Alignment of MgBr₂ in 3 GW/cm²

Treat MgBr₂ as a rigid linear rotor with B = 0.5903 GHz. A nonresonant laser of 3 GW/cm², polarized linearly, acts on its polarizability anisotropy of 4.6 Å³ (B3LYP/def2-TZVPPD). The coupling is 0.3163 GHz per Å³·GW/cm². In units of B, rounded, with constants dropped and nuclear spin ignored,

H = J² − 7.39 cos²θ,

where θ is the angle between axis and field. The angular momentum J has projection M = 1 on the field. Bound the lowest energy E in this sector, and its ⟨cos²θ⟩. All claims are about this model, not about experiment.

Bounds, including derived ones and the tabulated min U and max U, are rounded outwards (lower ones down, upper ones up). Slacks come from the printed numbers.

Put c = cos θ and write the state's θ dependence as (1 − c²)^(1/2)f(c). Then H takes f to −(1 − c²)f″ + 4cf′ + (2 − 7.39c²)f. Dropping the derivatives gives E ≥ −5.39, from c = −1. The field-free state f = 1 has ⟨c⟩ = 0 and ⟨c²⟩ = 0.2, so E ≤ 0.5220.

For f = exp(∫W dc) the local energy is

U = 2 − 7.39c² + 4cW − (1 − c²)(W′ + W²),

and Barta's inequalities put E between its least and greatest values on [−1, 1]. The least is concave in W, so finding a good polynomial W is a convex problem.

W = 1.6c gives U = 0.4 − 1.95c² + 2.56c⁴, with minima 0.029 at c = ±0.62.

W = 1.755c − 0.361c³ gives U ≈ 0.245 − 0.61203c² + 1.82014c⁴ − 1.39743c⁶ + 0.13032c⁸, with minima 0.1839 at c = ±0.47 and 0.1860 at c = ±1.

W = 1.78014c − 0.5222c³ + 0.157c⁵ gives U ≈ 0.21986 − 0.091598c² + 0.587677c⁴ − 1.277835c⁶ + 0.995628c⁸ − 0.18862c¹⁰ + 0.024649c¹², with minima 0.21532 at c = ±0.34 and 0.21536 at c = ±0.81.

In the table, Ritz's upper bound uses a polynomial f of one degree more than W. Degree 25 gives E ≤ 0.21801067, which is 0.304 below the field-free state's energy. Slack is the distance from min U up to that bound, relative to 0.304. The moments are those of the dual optimum, an uncertified distribution on the lowest points of U.

degree of W | min U | slack | max U | Ritz | ⟨c²⟩ | time
1 | 0.02 | 65% | 1.01 | 0.2223 | 0.349 | 40 ms
3 | 0.183 | 12% | 0.262 | 0.218022 | 0.305 | 60 ms
5 | 0.2153 | 0.89% | 0.270 | 0.21801068 | 0.292 | 90 ms
7 | 0.21757 | 0.14% | 0.2198 | 0.21801067 | 0.290 | 100 ms
9 | 0.217973 | 0.012% | 0.2198 | 0.21801067 | 0.290 | 200 ms
11 | 0.2180052 | 0.0018% | 0.218060 | 0.21801067 | 0.290 | 300 ms

The state of degree 25 has ⟨c²⟩ = 0.290. Altogether 0.2180052 ≤ E ≤ 0.21801067, or about 0.1287 GHz for MgBr₂. Ritz's bound is at least as close as Barta's in every row.

E is concave in the coupling x = 7.39 of cos²θ, with slope −⟨cos²θ⟩. Lower bounds on either side (each from its own W), with the Ritz bound at x (rounded up), therefore enclose the slope. W of degree 1 gives E ≥ 0.96 at x = 4.39 and E ≥ −1.13 at 10.39, so (0.96 − 0.22)/3 ≤ ⟨cos²θ⟩ ≤ (0.22 + 1.13)/3, or 0.24 ≤ ⟨cos²θ⟩ ≤ 0.45. W of degree 3 gives E ≥ 1.01 at x = 4.39 and E ≥ −0.83 at 10.39, so (1.01 − 0.22)/3 ≤ ⟨cos²θ⟩ ≤ (0.22 + 0.83)/3, or 0.263 ≤ ⟨cos²θ⟩ ≤ 0.350. W of degree 11 gives E ≥ 0.2267 at x = 7.36 and E ≥ 0.209296 at 7.42, so (0.2267 − 0.218011)/0.03 ≤ ⟨cos²θ⟩ ≤ (0.218011 − 0.209296)/0.03, or 0.28963 ≤ ⟨cos²θ⟩ ≤ 0.29050.

Gaps and ratios use the printed bounds unless stated. Intermediate decimals and uncertified values are each rounded from full precision. The final lower bound is the table's at degree 11.